Sharing the field among bonds: the XYZ model in a field on an infinite chain of linked triangles

Each site has a spin ½ with Pauli matrices X, Y, Z, and a string is a product of these. H is the sum of h over all shifts of the site numbers by multiples of 3. Enclose the ground-state energy per cell, e₀, for
  (a) h = −9X₁X₂ − 3Y₁Y₂ − Z₁Z₂ − 5X₁X₃ − 2Y₁Y₃ − Z₁Z₃ − 5X₂X₃ − 2Y₂Y₃ − Z₂Z₃ − 5X₃X₄ − 2Y₃Y₄ − Z₃Z₄ − 8Z₁ − 6Z₂ − 6Z₃
  (b) h = −16X₁X₂ + 2Z₁Z₂ − 7X₁X₃ + Y₁Y₃ + 2Z₁Z₃ − 16X₂X₃ + 2Z₂Z₃ − 7X₃X₄ + Y₃Y₄ + 2Z₃Z₄ − 12Z₁ − 12Z₂ − 12Z₃
  (c) h = −5X₁X₂ − Y₁Y₂ − Z₁Z₂ − 3X₁X₃ − Z₁Z₃ − 5X₂X₃ − Y₂Y₃ − 4X₃X₄ − Y₃Y₄ − 2Z₁ − 2Z₂ − 2Z₃
  (d) h = −7X₁X₂ − Y₁Y₂ + Z₁Z₂ − 4X₁X₃ − Y₁Y₃ − 8X₂X₃ − 2Y₂Y₃ − 4X₃X₄ − Y₃Y₄ − 8Z₁ − 8Z₂ − 8Z₃

Bounds are rounded outwards (lower ones down, upper ones up). Percentages come from the rounded numbers as printed.

(a) Giving each term its own lowest eigenvalue, e₀ ≥ −57. On one bond, ZZ = q = ±1 is conserved, so YY = −qXX and the second Z is q times the first. That leaves two anticommuting strings, so xXX + yYY + zZZ with fields −b and −b′ has the lowest level qz − √((x − qy)² + (b + qb′)²), listed below for q = 1 and then −1. Each site's field may be divided among its bonds so as to raise the total. Split h, up to shifts, into the left sides of
  −9X₁X₂ − 3Y₁Y₂ − Z₁Z₂ − 4Z₁ − 4Z₂ ≥ min(−1 − √(6² + 8²), 1 − √(12² + 0²)) = −11
  −5X₁X₃ − 2Y₁Y₃ − Z₁Z₃ − 2Z₁ − 2Z₃ ≥ min(−1 − √(3² + 4²), 1 − √(7² + 0²)) = −6
  −5X₂X₃ − 2Y₂Y₃ − Z₂Z₃ − 2Z₂ − 2Z₃ ≥ −6
  −5X₃X₄ − 2Y₃Y₄ − Z₃Z₄ − 2Z₃ − 2Z₄ ≥ −6
So e₀ ≥ −29.

Both values of q tie on every bond, as these fields are tuned to make a product state exact. With ⟨Z⟩ = 1/2 and ⟨X⟩ = √3/2 on every site, ⟨h⟩ = −24·(3/4) − 4·(1/4) − 20·(1/2) = −29. The bounds meet, so e₀ = −29.

(b) Term by term, e₀ ≥ −92. Split h, up to shifts, into the left sides of
  −16X₁X₂ + 2Z₁Z₂ − 6Z₁ − 6Z₂ ≥ min(2 − √(16² + 12²), −2 − √(16² + 0²)) = −18
  −7X₁X₃ + Y₁Y₃ + 2Z₁Z₃ − 3Z₁ − 3Z₃ ≥ min(2 − √(8² + 6²), −2 − √(6² + 0²)) = −8
  −16X₂X₃ + 2Z₂Z₃ − 6Z₂ − 6Z₃ ≥ −18
  −7X₃X₄ + Y₃Y₄ + 2Z₃Z₄ − 3Z₃ − 3Z₄ ≥ −8
So e₀ ≥ −52.

With ⟨Z⟩ = 1/3 and ⟨X⟩ = 2√2/3 on every site, ⟨h⟩ = −46·(8/9) + 8·(1/9) − 36·(1/3) = −52. The bounds meet, so e₀ = −52.

(c) Term by term, e₀ ≥ −28. Split h, up to shifts, into the left sides of
  −5X₁X₂ − Y₁Y₂ − Z₁Z₂ ≥ min(−1 − √(4² + 0²), 1 − √(6² + 0²)) = −5
  −3X₁X₃ − Z₁Z₃ − (1/2)Z₁ + (1/2)Z₃ ≥ min(−1 − √(3² + 0²), 1 − √(3² + 1²)) = −4
  −5X₂X₃ − Y₂Y₃ − 2Z₂ − (3/2)Z₃ ≥ min(−√(4² + (7/2)²), −√(6² + (1/2)²)) = −√145/2
  −4X₃X₄ − Y₃Y₄ − Z₃ − (3/2)Z₄ ≥ min(−√(3² + (5/2)²), −√(5² + (1/2)²)) = −√101/2
So e₀ ≥ −9 − √101/2 − √145/2 ≥ −20.0458.

For an upper bound, take these blocks side by side (unnormalized, with Z = 1 on ↑), repeated every three sites:
  5|↑⟩ − 4|↓⟩ on site 1, with ⟨X₁⟩ = −40/41, ⟨Y₁⟩ = 0, ⟨Z₁⟩ = 9/41
  6|↑↑⟩ − 5|↑↓⟩ − 5|↓↑⟩ + 4|↓↓⟩ on sites 2 and 3, with ⟨X₂⟩ = ⟨X₃⟩ = −50/51, ⟨Y₂⟩ = ⟨Y₃⟩ = 0, ⟨Z₂⟩ = ⟨Z₃⟩ = 10/51, ⟨X₂X₃⟩ = 49/51, ⟨Y₂Y₃⟩ = 1/51
A term's mean is the product of its parts' means in the blocks. This gives ⟨h⟩ = −5·(−40/41)·(−50/51) − (9/41)·(10/51) − 3·(−40/41)·(−50/51) − (9/41)·(10/51) − 5·(49/51) − 1/51 − 4·(−50/51)·(−40/41) − 2·(9/41) − 2·(10/51) − 2·(10/51) ≤ −17.6107.

Hence −20.0458 ≤ e₀ ≤ −17.6107, a gap of 14% of the trial energy's depth below the spectrum's mean (at 0). A ring of 12 sites gives −17.682 (uncertified).

(d) Term by term, e₀ ≥ −53. Split h, up to shifts, into the left sides of
  −7X₁X₂ − Y₁Y₂ + Z₁Z₂ − 4Z₁ − 4Z₂ ≥ min(1 − √(6² + 8²), −1 − √(8² + 0²)) = −9
  −4X₁X₃ − Y₁Y₃ − 2Z₁ − 2Z₃ ≥ min(−√(3² + 4²), −√(5² + 0²)) = −5
  −8X₂X₃ − 2Y₂Y₃ − 4Z₂ − 4Z₃ ≥ min(−√(6² + 8²), −√(10² + 0²)) = −10
  −4X₃X₄ − Y₃Y₄ − 2Z₃ − 2Z₄ ≥ −5
So e₀ ≥ −29.

With ⟨Z⟩ = 1/2 and ⟨X⟩ = √3/2 on every site, ⟨h⟩ = −23·(3/4) + 1/4 − 24·(1/2) = −29. The bounds meet, so e₀ = −29.